Six spin-½ electrons on Haldane's sphere at 2l = 9 with Coulomb repulsion in the n = 1 level, total spin 0

N = 6 spin-½ electrons share the 10 orbitals of one Landau level on a sphere, a finite shell with l = 9/2. That is one flux quantum above the value 2l = (3/2) N − 1 of the singlet ν = 2/3 state. With n_m the number of pairs of angular momentum 2l − m (spin triplets for odd m, singlets otherwise), and Haldane's pseudopotentials V_m as coefficients,
H = 0.7924 n₀ + 0.5606 n₁ + 0.6531 n₂ + 0.4653 n₃ + 0.4009 n₄ + 0.3652 n₅ + 0.3431 n₆ + 0.329 n₇ + 0.3206 n₈ + 0.3166 n₉.
These are the rounded values for 1/r (in units of e²/εℓ) in the n = 1 Landau level, with r the chord in magnetic lengths ℓ and radius √(7/2). There is no neutralizing background. Bound the lowest energy E with total spin S = 0.

Bounds are rounded outwards (lower ones down, upper ones up), and the certificate's constant down. Gaps come from the printed numbers, and the shares of the excess are rounded to sum to 100%.

The 10 numbers n_m ≥ 0 sum to 15, of which S(S + 1)/2 + 3N(N − 2)/8 = 9 are triplets. Spread evenly over the pair states they give 7.725, the mean energy of all 4,950 states with S = S_z = 0. The best S = 0 vector in 900 occupation states (60 ms) gives E ≤ 6.775. Gaps to the upper bound are given as shares of the 0.950 gained below that mean.

Minimizing ⟨H⟩ over mean n_m, under conditions that every state obeys, bounds E from below. The rank-k density multipole has the square G_k = 6 + 2 Σ R_k(m) n_m ≥ 0, where the 6j symbol in R_k(m) = 10(−1)^m{9/2 9/2 9−m; 9/2 9/2 k} makes it a polynomial in x = (9 − m)(10 − m)/49.5 − 1: R₁ = x, R₂ = (99 x² + 2 x − 33)/64. The spin density gives G′_k = 18 + 2 (Σ_triplet − 3 Σ_singlet) R_k n_m ≥ 0.
With G₁ alone, the minimum 6.571 has n₁ = 4.5, n₄ = 6 and n₅ = 4.5, where R₁ ≈ 0.455, −0.394, −0.596 and G₁ = 0.
With G₁, …, G₄ alone, the minimum 6.588 has n₁ ≈ 4.75, n₄ = 6, n₅ ≈ 3.60 and n₉ ≈ 0.649, where R₄ ≈ −0.434, −0.020, −0.408, 1.000 and G₁ = G₄ = 0.
With G₁, …, G₅ alone, the minimum 6.600 has n₁ ≈ 4.09, n₃ ≈ 1.39, n₄ ≈ 5.48, n₅ ≈ 3.52 and n₆ ≈ 0.523, where R₅ ≈ −0.238, −0.121, −0.395, 0.020, 0.451 and G₁ = G₄ = G₅ = 0.
Each row gives the bound, and the multipole that its minimum violates most (relative to its constant term), both from unrounded n_m.
conditions | E ≥ | gap | worst multipole | time
G_k, k ≤ 1 | 6.571 | 21% | G₄ = −1.8 | <1 ms
G_k, k ≤ 2 | 6.571 | 21% | G₄ = −1.8 | <1 ms
G_k, k ≤ 3 | 6.571 | 21% | G₄ = −1.8 | <1 ms
G_k, k ≤ 4 | 6.588 | 20% | G₅ = −2.2 | 1 ms
G_k, k ≤ 5 | 6.600 | 18% | all ≥ 0 | 2 ms
all G_k, G′_k | 6.600 | 18% | all ≥ 0 | 3 ms
Onsager's choice, subtracting the potential's own multipole expansion, gives 6.081 (gap 73%).

A rounded certificate for the full linear program subtracts
0.096 G₁ + 0.011 G₄ + 0.012 G₅ + 0.002 (triplets − 9)
from H, leaving the constant −0.69600 and pair energies ≥ 0.48613. So E ≥ 15·0.48613 − 0.69600 ≥ 6.595. The best trial state's excess of 0.180 over that sits, by unrounded values, in n₂ (40%), G₅ (23%), G₄ (18%), n₈ (7%) and G₁ (4%), with the other 8% in smaller terms. The unrounded certificate, which isn't printed, proves the stronger 6.600.

For cubic O, O†O + OO† has no three-body part, so it constrains the n_m too. Its positivity for O = a†a†a† (T1: 22 blocks up to 3×3, 20 ms) leaves the bound as it is. Adding O = a†a†a (T2: 27 blocks up to 10×10, 60 ms) gives 6.664 (gap 12%). In all, 6.664 ≤ E ≤ 6.775, with the lower bound from the run with T2, whose own certificate isn't printed.

The mean n_m at each optimum, and the structure factor from all the unrounded n_m (uncertified):
m | x | spread evenly | linear program | + T1, T2 | best trial
0 | 0.82 | 2.07 | 0 | 0.00 | 0.02
1 | 0.45 | 3.40 | 4.09 | 4.61 | 4.48
2 | 0.13 | 1.64 | 0 | 0.00 | 0.57
3 | −0.15 | 2.60 | 1.39 | 2.59 | 2.77
4 | −0.39 | 1.20 | 5.48 | 3.38 | 2.29
5 | −0.60 | 1.80 | 3.52 | 1.33 | 1.09
6 | −0.76 | 0.76 | 0.52 | 1.68 | 2.35
7 | −0.88 | 1.00 | 0 | 0.47 | 0.50
8 | −0.96 | 0.33 | 0 | 0.94 | 0.76
9 | −1.00 | 0.20 | 0 | 0.00 | 0.17
G_k/6 for k = 1, …, 9, linear program: 0, 0.08, 1.73, 0, 0, 1.32, 1.29, 0.97, 0.98.
+ T1, T2: 0.00, 0.55, 0.86, 0.42, 0.27, 0.67, 1.07, 1.10, 1.32.
Best trial: 0.01, 0.64, 0.65, 0.49, 0.57, 0.63, 0.82, 1.24, 1.27.

The same conditions, spin by spin:
S | E ≥ | E ≤
0 | 6.664 | 6.775
1 | 6.654 | 6.763
2 | 6.653 | 6.758
3 | 6.665 | 6.674
No spin is excluded for the ground state. A Zeeman term −B S_z forces S = 3 when B > 0.021.